LiH₃⁵⁺ as an irregular planar cluster: a lower bound from the local energy of a combination of Slater functions

An electron moves around these fixed nuclei, with positions (x, y, z) in bohr:
  1: charge 3 at (0.01, 0.04, 0)
  2: charge 1 at (−0.83, −0.25, 0)
  3: charge 1 at (0.01, −0.62, 0)
  4: charge 1 at (0.65, −0.24, 0)
E is the ground-state energy. In atomic units, without the constant repulsion between the nuclei, H = −∇²/2 + V, where V is the sum over the nuclei of −(charge)/(distance from the nucleus). Write Δ for ∇².
A variational calculation with many Gaussians gives E ≈ −8.593 (computed). The task is to prove a lower bound without a basis set.

Terms that are alike share a coefficient, and are written as sums:
  Σ is over all the nuclei
  Σ_A is over nucleus 1
  Σ_B is over nucleus 2
  Σ_D is over nucleus 4
  Σ_K is over the pair (1, 3), 0.66 apart
  Σ_L is over the pair (1, 4), 0.70 apart
  Σ_M is over the pair (3, 4), 0.74 apart
  Σ_N is over the pair (1, 2), 0.89 apart
  Σ_O is over the pair (2, 3), 0.92 apart
  Σ_T is over the triple (1, 3, 4)
Inside a sum, a, b and d are the electron's distances from the first, second and third nucleus. So |∇a| = 1 and Δa = 2/a, and c = ∇a·∇b is the cosine of the angle between the directions to the two nuclei. Also r² = x² + y² + z².

For a positive function P, which may have cusps but no kink across a surface, the local energy of φ = P is
  W = Hφ/φ = V − ΔP/(2P).
For any state ψ, integration by parts gives ⟨ψ|H − W|ψ⟩ = ∫|∇ψ − ψ∇φ/φ|²/2 ≥ 0, so E ≥ inf W (Barta's inequality). If P is a linear combination of fixed functions, W ≥ a given bound is one linear constraint on the coefficients for each point, so the best bound comes from linear programs, and needs no integrals. Only a few constraints are active. Adding a multiple of f to P changes W at the rate ((V − W)f − Δf/2)/P. The sum of these rates, weighted by the active constraints' Lagrange multipliers, is the rate at which the best bound starts to change, so it gives the coefficient's sign. The exception is an f that outgrows P far away, as a negative coefficient would then make P negative. Limits are for ε → 0⁺. Where W diverges, the constraint is that its leading coefficient is not negative, and the rates are those of that coefficient. The rates use the printed coefficients. Multipliers and optimized values are only computed. The multipliers add up to 1, apart from those where W diverges, and negligible ones are left out. “Proved” means that P > 0 and W ≥ the bound were verified for all configurations by interval arithmetic on boxes, with 1/r as a coordinate far away, and with each pole bounded through its coefficient. Proved bounds are rounded down, and the gaps and their percentages come from the bounds and E as printed.

Far away, W tends to −k²/2 if P falls off as exp(−kr), so the bound can only approach E if k ≤ √(−2E) ≈ 4.15. Start with equal orbitals on all the nuclei, P = Σ(exp(−3.9a)). At a nucleus, W has a pole with coefficient 3.9/P minus the charge. For one nucleus of each kind:
  nucleus 1: P ≈ 1.173, coefficient 0.325
  nucleus 2: P ≈ 1.062, coefficient 2.672
  nucleus 3: P ≈ 1.159, coefficient 2.365
  nucleus 4: P ≈ 1.124, coefficient 2.470
No pole is negative, and E ≥ −12.8 is proved, which leaves a gap of 4.2 to the computed E. W is lowest at (0.08, −0.17, 0), 0.22 from nucleus 1, which is constraint (1).

Each new term comes from a scan of simple ones, with exponents and constants sized from the variational calculation. Every candidate in turn is added, with all the coefficients roughly optimized, and is set aside if that fails or makes them very large. One of the rest is picked by how close its bound comes to the computed E, with a penalty for a long formula. The other candidates shown are sampled afterwards, favouring those that gain, but leaving out any that beat it or nearly tie. Pairs of the candidates shown are tried too, though some may be skipped. A pair is kept only if it looks clearly better than those tried that include the term picked and have no tiny coefficient. The search also tries dropping a term that it added earlier. These tries are reported only when they are adopted.

Round 1. About 180 candidates are tried for a term βf, including these:
  f = Σ_K(exp(−3.9a − 1.95b)), Δf = Σ_K((−7.8/a − 3.9/b + 3.8025(5 + 4c)) exp(−3.9a − 1.95b)).
  f = Σ_B(a³ exp(−3.9a)), Δf = Σ_B((12a − 31.2a² + 15.21a³) exp(−3.9a)). It outgrows P far away, so β ≥ 0.
  f = Σ_N(b exp(−3.9a)), Δf = Σ_N((2/b − 7.8b/a + 15.21b − 7.8c) exp(−3.9a)). It outgrows P far away, so β ≥ 0.
  f = Σ_O(exp(−3.9b)/(1 + a)), Δf = Σ_O((−7.8/(b(1 + a)) + 15.21/(1 + a) − 2/(a(1 + a)²) + 7.8c/(1 + a)² + 2/(1 + a)³) exp(−3.9b)).
  f = Σ_K(exp(−3.12a − 0.78b)), Δf = Σ_K((−6.24/a − 1.56/b + 0.6084(17 + 8c)) exp(−3.12a − 0.78b)).
  f = Σ_L(ab exp(−1.95a − 1.95b)), Δf = Σ_L((2a/b + 2b/a − 3.9a(2 + c) − 3.9b(2 + c) + 2c + 7.605ab(1 + c)) exp(−1.95a − 1.95b)). It outgrows P far away, so β ≥ 0.
With all the coefficients optimized again:
  f | rate at (1) | best β | bound
  Σ_K(exp(−3.9a − 1.95b)) | 3.2 | 1.8 | −11.4
  Σ_B(a³ exp(−3.9a)) | −0.10 | no gain (meaning under about 1% of what is left to gain)
  Σ_N(b exp(−3.9a)) | 2.1 | 0.20 | −12.6
  Σ_O(exp(−3.9b)/(1 + a)) | −0.61 | −0.87 | −12.3
  Σ_K(exp(−3.12a − 0.78b)) | 3.4 | 7.4 | −10.1
  Σ_L(ab exp(−1.95a − 1.95b)) | −0.33 | no gain
Keep Σ_K(exp(−3.12a − 0.78b)), so that P = Σ(exp(−3.9a)) + β Σ_K(exp(−3.12a − 0.78b)).
With β = 7, E ≥ −10.06 is proved, which leaves a gap of 1.5.
At the optimum, the active constraint is:
  (1) (0.41, −0.01, 0), 0.33 from nucleus 4: multiplier 1

Round 2. About 180 candidates are tried for a term γf, including these:
  f = Σ_K(exp(−1.95a − 1.95b)/(a + b)), Δf = Σ_K((−3.9/(a(a + b)) − 3.9/(b(a + b)) + 7.605(1 + c)/(a + b) − 2/(a(a + b)²) − 2/(b(a + b)²) + 7.8(1 + c)/(a + b)² + 4(1 + c)/(a + b)³) exp(−1.95a − 1.95b)).
  f = x² exp(−3.9√(0.2 + r²))/(0.2 + r²), Δf = (2/(0.2 + r²) − 27.3x²/((0.2 + r²)√(0.2 + r²)) − 14x²/(0.2 + r²)² + 15.21r²x²/(0.2 + r²)² + 19.5r²x²/((0.2 + r²)²√(0.2 + r²)) + 8r²x²/(0.2 + r²)³) exp(−3.9√(0.2 + r²)).
  f = Σ_N((b − a) exp(−3.9b)), Δf = Σ_N((−2/a + 2/b − 7.8(b − a)/b + 7.8(c − 1) + 15.21(b − a)) exp(−3.9b)).
  f = Σ_D(a exp(−6a)), Δf = Σ_D((2/a − 24 + 36a) exp(−6a)).
  f = Σ_L(b² exp(−3.9a)), Δf = Σ_L((6 − 7.8b²/a + 15.21b² − 15.6bc) exp(−3.9a)). It outgrows P far away, so γ ≥ 0.
With all the coefficients optimized again:
  f | rate at (1) | best γ | bound
  Σ_K(exp(−1.95a − 1.95b)/(a + b)) | −0.25 | −0.91 | −9.83
  x² exp(−3.9√(0.2 + r²))/(0.2 + r²) | 0.44 | 0.79 | −9.72
  Σ_N((b − a) exp(−3.9b)) | −0.018 | no gain
  Σ_D(a exp(−6a)) | 0.18 | 1.4 | −9.88
  Σ_L(b² exp(−3.9a)) | −0.64 | no gain
Keep x² exp(−3.9√(0.2 + r²))/(0.2 + r²), so that P = Σ(exp(−3.9a)) + β Σ_K(exp(−3.12a − 0.78b)) + γx² exp(−3.9√(0.2 + r²))/(0.2 + r²).
With γ = 0.8 and β = 7, E ≥ −9.73 is proved, which leaves a gap of 1.1.
At the optimum, the active constraints are:
  (1) (0.03, 0.32, 0), 0.28 from nucleus 1: multiplier 0.66
  (2) (0.4, −0.06, 0), 0.31 from nucleus 4: multiplier 0.34

Round 3. So far k = 3.9. Try other values in P = Σ(exp(−ka)) + β Σ_K(exp(−0.8ka − 0.2kb)) + γx² exp(−k√(0.2 + r²))/(0.2 + r²), optimizing the coefficients for each:
  k = 2.9: no bound
  k = 3.3: no bound
  k = 3.6: −14.99
  k = 3.8: −9.70
  k = 3.9: −9.72
  k = 4.1: −9.98
Keep k = 3.8, so that P = Σ(exp(−3.8a)) + β Σ_K(exp(−3.04a − 0.76b)) + γx² exp(−3.8√(0.2 + r²))/(0.2 + r²).
With γ = 0.7 and β = 8, E ≥ −9.72 is proved, which leaves a gap of 1.1.
At the optimum, the active constraints are:
  (1) (0.03, 0.23, 0), 0.19 from nucleus 1: multiplier 0.64
  (2) (0.39, −0.08, 0), 0.31 from nucleus 4: multiplier 0.36

Round 4. About 180 candidates are tried for a term δf, including these:
  f = Σ_K(exp(−1.9a − 1.9b)), Δf = Σ_K((−3.8/a − 3.8/b + 7.22(1 + c)) exp(−1.9a − 1.9b)).
  f = Σ_M(exp(−1.9a − 1.9b)/(a + b)), Δf = Σ_M((−3.8/(a(a + b)) − 3.8/(b(a + b)) + 7.22(1 + c)/(a + b) − 2/(a(a + b)²) − 2/(b(a + b)²) + 7.6(1 + c)/(a + b)² + 4(1 + c)/(a + b)³) exp(−1.9a − 1.9b)).
  f = Σ_N((a − b)² exp(−1.9a − 1.9b)), Δf = Σ_N((4(a − b)/a − 3.8(a − b)²/a − 4(a − b)/b − 3.8(a − b)²/b + 4(1 − c) + 7.22(1 + c)(a − b)²) exp(−1.9a − 1.9b)).
  f = Σ_A(exp(−3.8a)/(1 + a)), Δf = Σ_A((−7.6/(a(1 + a)) + 14.44/(1 + a) − 2/(a(1 + a)²) + 7.6/(1 + a)² + 2/(1 + a)³) exp(−3.8a)).
  f = Σ_O(exp(−1.9a − 1.9b)/(a + b)), Δf = Σ_O((−3.8/(a(a + b)) − 3.8/(b(a + b)) + 7.22(1 + c)/(a + b) − 2/(a(a + b)²) − 2/(b(a + b)²) + 7.6(1 + c)/(a + b)² + 4(1 + c)/(a + b)³) exp(−1.9a − 1.9b)).
  f = Σ_K(b exp(−3.8a)), Δf = Σ_K((2/b − 7.6b/a + 14.44b − 7.6c) exp(−3.8a)). It outgrows P far away, so δ ≥ 0.
With all the coefficients optimized again:
  f | rates at (1), (2) | weighted sum | best δ | bound
  Σ_K(exp(−1.9a − 1.9b)) | −0.21, −0.031 | −0.15 | −1.3 | −9.56
  Σ_M(exp(−1.9a − 1.9b)/(a + b)) | −0.13, 0.12 | −0.04 | no gain
  Σ_N((a − b)² exp(−1.9a − 1.9b)) | 0.14, −0.0028 | 0.089 | 0.53 | −9.65
  Σ_A(exp(−3.8a)/(1 + a)) | 0.51, −0.19 | 0.26 | 0.51 | −9.65
  Σ_O(exp(−1.9a − 1.9b)/(a + b)) | −0.077, −0.057 | −0.070 | −0.16 | −9.69
  Σ_K(b exp(−3.8a)) | 0.87, −0.11 | 0.52 | 1.1 | −9.41
Keep Σ_K(b exp(−3.8a)), so that P = Σ(exp(−3.8a)) + β Σ_K(exp(−3.04a − 0.76b)) + γx² exp(−3.8√(0.2 + r²))/(0.2 + r²) + δ Σ_K(b exp(−3.8a)).
With δ = 1, γ = 3.2 and β = 8, E ≥ −9.42 is proved, which leaves a gap of 0.83.
At the optimum, the active constraints are:
  (1) (0.37, −0.34, 0), 0.30 from nucleus 4: multiplier 0.63
  (2) (0.01, 0.18, 0.26), 0.30 from nucleus 1: multiplier 0.37

Round 5. About 170 candidates are tried for a term ηf, including these:
  f = Σ_M((b² − a²) exp(−6b)), Δf = Σ_M((12a²/b − 36b − 36a² + 24ac + 36b²) exp(−6b)).
  f = Σ_M((b² − a²) exp(−10b)), Δf = Σ_M((20a²/b − 60b − 100a² + 40ac + 100b²) exp(−10b)).
  f = Σ_D(a² exp(−10a)), Δf = Σ_D((6 − 60a + 100a²) exp(−10a)).
  f = Σ_L(exp(−3.8a)/(0.5 + b)), Δf = Σ_L((−7.6/(a(0.5 + b)) + 14.44/(0.5 + b) − 2/(b(0.5 + b)²) + 7.6c/(0.5 + b)² + 2/(0.5 + b)³) exp(−3.8a)).
  f = Σ_K(ab exp(−1.9a − 1.9b)), Δf = Σ_K((2a/b + 2b/a − 3.8a(2 + c) − 3.8b(2 + c) + 2c + 7.22ab(1 + c)) exp(−1.9a − 1.9b)). It outgrows P far away, so η ≥ 0.
  f = Σ_N((a² − b²) exp(−10a)), Δf = Σ_N((−60a + 20b²/a + 100a² − 100b² + 40bc) exp(−10a)).
With all the coefficients optimized again:
  f | rates at (1), (2) | weighted sum | best η | bound
  Σ_M((b² − a²) exp(−6b)) | 0.77, 0.015 | 0.49 | 0.52 | −9.25
  Σ_M((b² − a²) exp(−10b)) | 0.45, 0.0011 | 0.28 | 0.39 | −9.33
  Σ_D(a² exp(−10a)) | 0.033, −0.0018 | 0.020 | 14 | −9.26
  Σ_L(exp(−3.8a)/(0.5 + b)) | 0.17, 0.028 | 0.12 | 0.69 | −9.37
  Σ_K(ab exp(−1.9a − 1.9b)) | 0.0157, −0.0299 | −0.0012 | no gain
  Σ_N((a² − b²) exp(−10a)) | 0.088, 0.32 | 0.17 | 0.18 | −9.38
Keep Σ_M((b² − a²) exp(−6b)), so that P = Σ(exp(−3.8a)) + β Σ_K(exp(−3.04a − 0.76b)) + γx² exp(−3.8√(0.2 + r²))/(0.2 + r²) + δ Σ_K(b exp(−3.8a)) + η Σ_M((b² − a²) exp(−6b)).
With η = 0.5, δ = 1.7, γ = 4 and β = 11, E ≥ −9.26 is proved, which leaves a gap of 0.67.
At the optimum, the active constraints are:
  (1) (−0.46, −0.47, 0), 0.43 from nucleus 2: multiplier 0.65
  (2) (0.01, 0.1, 0.33), 0.34 from nucleus 1: multiplier 0.33
  (3) (0.5, −0.13, 0), 0.19 from nucleus 4: multiplier 0.02

Round 6. About 170 candidates are tried for a term ζf, including these:
  f = Σ_N((a − b)² exp(−1.9a − 1.9b)).
  f = Σ_K(exp(−3.8a − 1.9b)), Δf = Σ_K((−7.6/a − 3.8/b + 3.61(5 + 4c)) exp(−3.8a − 1.9b)).
  f = Σ_B(exp(−3.8a)/(0.5 + a)), Δf = Σ_B((−7.6/(a(0.5 + a)) + 14.44/(0.5 + a) − 2/(a(0.5 + a)²) + 7.6/(0.5 + a)² + 2/(0.5 + a)³) exp(−3.8a)).
  f = Σ_K(exp(−5a − 5b)), Δf = Σ_K((−10/a − 10/b + 50 + 50c) exp(−5a − 5b)).
  f = Σ_L(exp(−3a − 3b)), Δf = Σ_L((−6/a − 6/b + 18 + 18c) exp(−3a − 3b)).
With all the coefficients optimized again:
  f | rates at (1), (2), (3) | weighted sum | best ζ | bound
  Σ_N((a − b)² exp(−1.9a − 1.9b)) | −0.13, 0.028, −0.028 | −0.076 | −0.48 | −9.21
  Σ_K(exp(−3.8a − 1.9b)) | −0.058, −0.056, −0.10 | −0.058 | −4.0 | −9.11
  Σ_B(exp(−3.8a)/(0.5 + a)) | −0.20, −0.052, −0.015 | −0.15 | −0.24 | −9.22
  Σ_K(exp(−5a − 5b)) | −0.033, −0.026, −0.024 | −0.031 | −3.5 | −9.15
  Σ_L(exp(−3a − 3b)) | −0.027, −0.044, 0.91 | −0.014 | no gain
Keep Σ_K(exp(−3.8a − 1.9b)), so that P = Σ(exp(−3.8a)) + β Σ_K(exp(−3.04a − 0.76b)) + γx² exp(−3.8√(0.2 + r²))/(0.2 + r²) + δ Σ_K(b exp(−3.8a)) + η Σ_M((b² − a²) exp(−6b)) + ζ Σ_K(exp(−3.8a − 1.9b)).
With ζ = −4, η = 0.55, δ = 0.8, γ = 2.8 and β = 12, E ≥ −9.12 is proved, which leaves a gap of 0.53.
At the optimum, the active constraints are:
  (1) (0.29, −0.33, 0), 0.37 from nucleus 4: multiplier 0.67
  (2) (0.02, 0.2, 0), 0.16 from nucleus 1: multiplier 0.3
  (3) (0.7, −0.12, 0), 0.13 from nucleus 4: multiplier 0.03

Round 7. About 170 candidates are tried for a term κf, including these:
  f = Σ_L((b − a) exp(−3.8b)), Δf = Σ_L((−2/a + 2/b − 15.2 + 7.6a/b − 14.44a + 14.44b + 7.6c) exp(−3.8b)).
  f = Σ_O(exp(−1.9a − 3.8b)), Δf = Σ_O((−3.8/a − 7.6/b + 3.61(5 + 4c)) exp(−1.9a − 3.8b)).
  f = Σ_O((b − a) exp(−3.8b)), Δf = Σ_O((−2/a + 2/b − 15.2 + 7.6a/b − 14.44a + 14.44b + 7.6c) exp(−3.8b)).
  f = Σ_N(ab exp(−3a − 3b)), Δf = Σ_N((2a/b + 2b/a − 6a(2 + c) − 6b(2 + c) + 2c + 18ab(1 + c)) exp(−3a − 3b)).
  f = Σ_O((a² − b²) exp(−6a)), Δf = Σ_O((−36a + 12b²/a + 36a² − 36b² + 24bc) exp(−6a)).
  f = Σ_K((b − a) exp(−3.8b)), Δf = Σ_K((−2/a + 2/b − 15.2 + 7.6a/b − 14.44a + 14.44b + 7.6c) exp(−3.8b)).
  f = Σ_K(exp(−1.9a − 3.8b)), Δf = Σ_K((−3.8/a − 7.6/b + 3.61(5 + 4c)) exp(−1.9a − 3.8b)).
With all the coefficients optimized again:
  f | rates at (1), (2), (3) | weighted sum | best κ | bound
  Σ_L((b − a) exp(−3.8b)) | 0.45, −0.031, −6.0 | 0.11 | 0.42 | −9.08
  Σ_O(exp(−1.9a − 3.8b)) | −0.059, −0.030, −0.022 | −0.049 | −0.16 | −9.10
  Σ_O((b − a) exp(−3.8b)) | 0.054, 0.040, 0.15 | 0.053 | 0.39 | −9.09
  Σ_N(ab exp(−3a − 3b)) | −0.0013, −0.018, −0.0070 | −0.0065 | −1.7 | −9.10
  Σ_O((a² − b²) exp(−6a)) | −0.0033, 0.00037, −0.0016 | −0.0021 | no gain
  Σ_K((b − a) exp(−3.8b)) | 0.34, −0.053, 0.014 | 0.21 | 0.69 | −8.98
  Σ_K(exp(−1.9a − 3.8b)) | 0.076, −0.093, −0.086 | 0.020 | no gain
Keep Σ_K((b − a) exp(−3.8b)), so that P = Σ(exp(−3.8a)) + β Σ_K(exp(−3.04a − 0.76b)) + γx² exp(−3.8√(0.2 + r²))/(0.2 + r²) + δ Σ_K(b exp(−3.8a)) + η Σ_M((b² − a²) exp(−6b)) + ζ Σ_K(exp(−3.8a − 1.9b)) + κ Σ_K((b − a) exp(−3.8b)).
With κ = 0.7, ζ = −3.2, η = 0.6, δ = 0.86, γ = 2.2 and β = 9.63, E ≥ −9 is proved, which leaves a gap of 0.41.

So far, P = Σ(exp(−3.8a)) + 9.63 Σ_K(exp(−3.04a − 0.76b)) + 2.2x² exp(−3.8√(0.2 + r²))/(0.2 + r²) + 0.86 Σ_K(b exp(−3.8a)) + 0.6 Σ_M((b² − a²) exp(−6b)) − 3.2 Σ_K(exp(−3.8a − 1.9b)) + 0.7 Σ_K((b − a) exp(−3.8b))
gives E ≥ −9. The gap is 4.7% of the binding energy, −E.

The search went further. Those steps are left out, as each gained little or was not proved, but they did lead to a better bound. The best one proved is E ≥ −8.96, which leaves a gap of 0.37, and comes from
  P = Σ(exp(−3.8a)) + 9.25 Σ_K(exp(−3.04a − 0.76b)) + 1.8x² exp(−3.8√(0.2 + r²))/(0.2 + r²) + 0.54 Σ_K(b exp(−3.8a)) + 0.6 Σ_M((b² − a²) exp(−6b)) − 3.7 Σ_K(exp(−3.8a − 1.9b)) + 0.65 Σ_K((b − a) exp(−3.8b)) − 0.4 Σ_T((a + b + d) exp(−1.3a − 1.3b − 1.3d)).